Closed-form bounds for a benzenoid C₃₁H₁₇ radical of eight rings in the Hubbard model

The molecule is C₃₁H₁₇, with the SMILES [CH]1c2ccccc2-c2cc3cc4ccc5cccc6ccc(c3c3cccc1c23)c4c56. Its 31 carbons, numbered in that order, have one π orbital each, and the 38 bonds are 1–2–…–29, 30–31, 1–28, 2–7, 8–29, 10–23, 12–30, 15–31, 19–31, 22–30 and 24–29. The Hamiltonian is H = −t Σ hᵢⱼ + U Σ nᵢ↑nᵢ↓, where hᵢⱼ = Σσ (c†ᵢσ cⱼσ + h.c.) hops along a bond. Here t = 1 and U = 3, so energies are in units of t.

We bracket E₀, the lowest energy of this finite lattice model with 31 π electrons, from the bond graph and its spectrum. Working figures are rounded, while bounds come from interval arithmetic.

Bounds are rounded outwards (lower ones down, upper ones up), and working figures to the nearest. Gaps and percentages come from the printed bounds.

The graph is bipartite, with the 16 atoms 1, 3, 5, 7, 9, 11, 13, 15, 17, 19, 21, 23, 25, 27, 29 and 30 on one sublattice and 15 on the other, so by Lieb's theorem the ground state has spin 1/2. Its adjacency matrix A has one zero eigenvalue, and the others are ±x, where y = x² solves y¹⁵ − 38y¹⁴ + 644y¹³ − … − 3546 = 0. So x = 2.633793, 2.468018, 2.155016, 1.974208, 1.808006, 1.691608, 1.498977, 1.339479, 1.272306, 1 (four times), 0.694823 and 0.396643. Dropping the repulsion gives E₀ ≥ −2Σx ≥ −43.866.

Langer and Mattis's bound splits H − 23.25 by spin, into two copies of Tσ + 0.75Σsᵢ(nᵢσ − ½), where Tσ is one spin's hopping and sᵢ = 2nᵢ,−σ − 1 = ±1 is conserved. With s the diagonal matrix of those signs, each is at least −½tr√(A² + 0.5625 − 0.75(As + sA)). Changing sign on one sublattice reverses only the last term, so by concavity it can be dropped:
E₀ ≥ 23.25 − tr√(A² + 0.5625) ≈ 23.25 − 2(2.7385 + 2.5795 + 2.2818 + 2.1119 + 1.9574 + 1.8504 + 1.6761 + 1.5352 + 1.4769 + 4×1.2500 + 1.0224 + 0.8484) − 0.75 = −27.6570, and the certified bound is E₀ ≥ −27.657.

Counting closed walks avoids the eigenvalues. From tr A² = 76, Jensen's inequality gives E₀ ≥ 23.25 − 31√(76/31 + 0.5625) ≥ −30.570. The graph has 38 bonds, 59 two-bond paths, 93 three-bond paths, 14 three-armed stars and eight 6-cycles, so tr A⁴ = 2×38 + 4×59 = 312 and tr A⁶ = 2×38 + 12×59 + 6×93 + 12×14 + 12×8 = 1606. The Gauss rule with these moments of y = x² has nodes at the roots of 1948y² − 13037y + 12356, 1.1430 and 5.5495, with weights 21.7937 and 9.2063. It can only overestimate √(y + 0.5625), whose fourth derivative is negative, so E₀ ≥ −27.972, which recovers 89% of the 2.913 that Jensen lost.

For upper bounds, let the two spins fill the negative levels of −A with opposite staggered potentials ±Δ. At Δ = 0.8, with ω = √(x² + Δ²), each eigenvalue ±x contributes −x²/ω to the hopping energy and Δ/ω to the total staggered moment.

x | eigenvalues | ω | x²/ω | Δ/ω
2.633793 | 2 | 2.75261 | 2.52010 | 0.29063
2.468018 | 2 | 2.59444 | 2.34776 | 0.30835
2.155016 | 2 | 2.29872 | 2.02030 | 0.34802
1.974208 | 2 | 2.13014 | 1.82969 | 0.37556
1.808006 | 2 | 1.97709 | 1.65338 | 0.40464
1.691608 | 2 | 1.87124 | 1.52922 | 0.42752
1.498977 | 2 | 1.69910 | 1.32242 | 0.47084
1.339479 | 2 | 1.56019 | 1.14999 | 0.51276
1.272306 | 2 | 1.50292 | 1.07708 | 0.53230
1.000000 | 8 | 1.28062 | 0.78087 | 0.62470
0.694823 | 2 | 1.05961 | 0.45562 | 0.75499
0.396643 | 2 | 0.89293 | 0.17619 | 0.89593
0.000000 | 1 | 0.80000 | 0.00000 | 1.00000

The hopping energy is −38.41046, and the moment per atom is m = 0.536796. Each atom's double occupancy is (1 − mᵢ²)/4, and uneven moments only lower the total, so this spin-density wave's repulsion is at most 23.25(1 − m²) ≈ 16.55051, and E₀ ≤ −21.859. A self-consistent unrestricted determinant reaches −21.930, with |n↑ − n↓| = 0.64 (1), 0.63 (11), 0.62 (9), 0.60 (16, 18, 27), 0.59 (3, 13, 14, 20, 21, 25), 0.58 (6), 0.57 (4, 5, 26), 0.56 (17), 0.50 (23), 0.48 (7, 8), 0.47 (22, 24, 29) and 0.46 (2, 10, 12, 15, 19, 28, 30, 31) on the atoms in brackets.

A product of singlets puts the six-electron ground state on the hexagons {2, 3, 4, 5, 6, 7}, {10, 11, 12, 22, 23, 30}, {15, 16, 17, 18, 19, 31} and {24, 25, 26, 27, 28, 29} (at most −4.4333 each) and the two-electron one on 8–9, 13–14 and 20–21 (1.5 − √6.25 = −1.0000 each), and leaves one electron on atom 1. The other 11 bonds average to zero, so E₀ ≤ −20.733.

With the unrestricted determinant, −27.657 ≤ E₀ ≤ −21.930, a gap of 26% of that state's binding energy from separate atoms. Redoing the closed-form constructions at other U gives:

U | E₀ ≥ | ≤ spin-density wave | ≤ product of singlets | gap to the best of these
0.5 | −40.319 | −39.994 | −34.397 | 0.81%
1 | −37.161 | −36.125 | −31.089 | 2.9%
2 | −31.862 | −28.459 | −25.345 | 12%
4 | −24.285 | −17.365 | −17.160 | 40%
8 | −15.854 | −9.267 | −9.608 | 65%
16 | −8.972 | −4.719 | −4.979 | 80%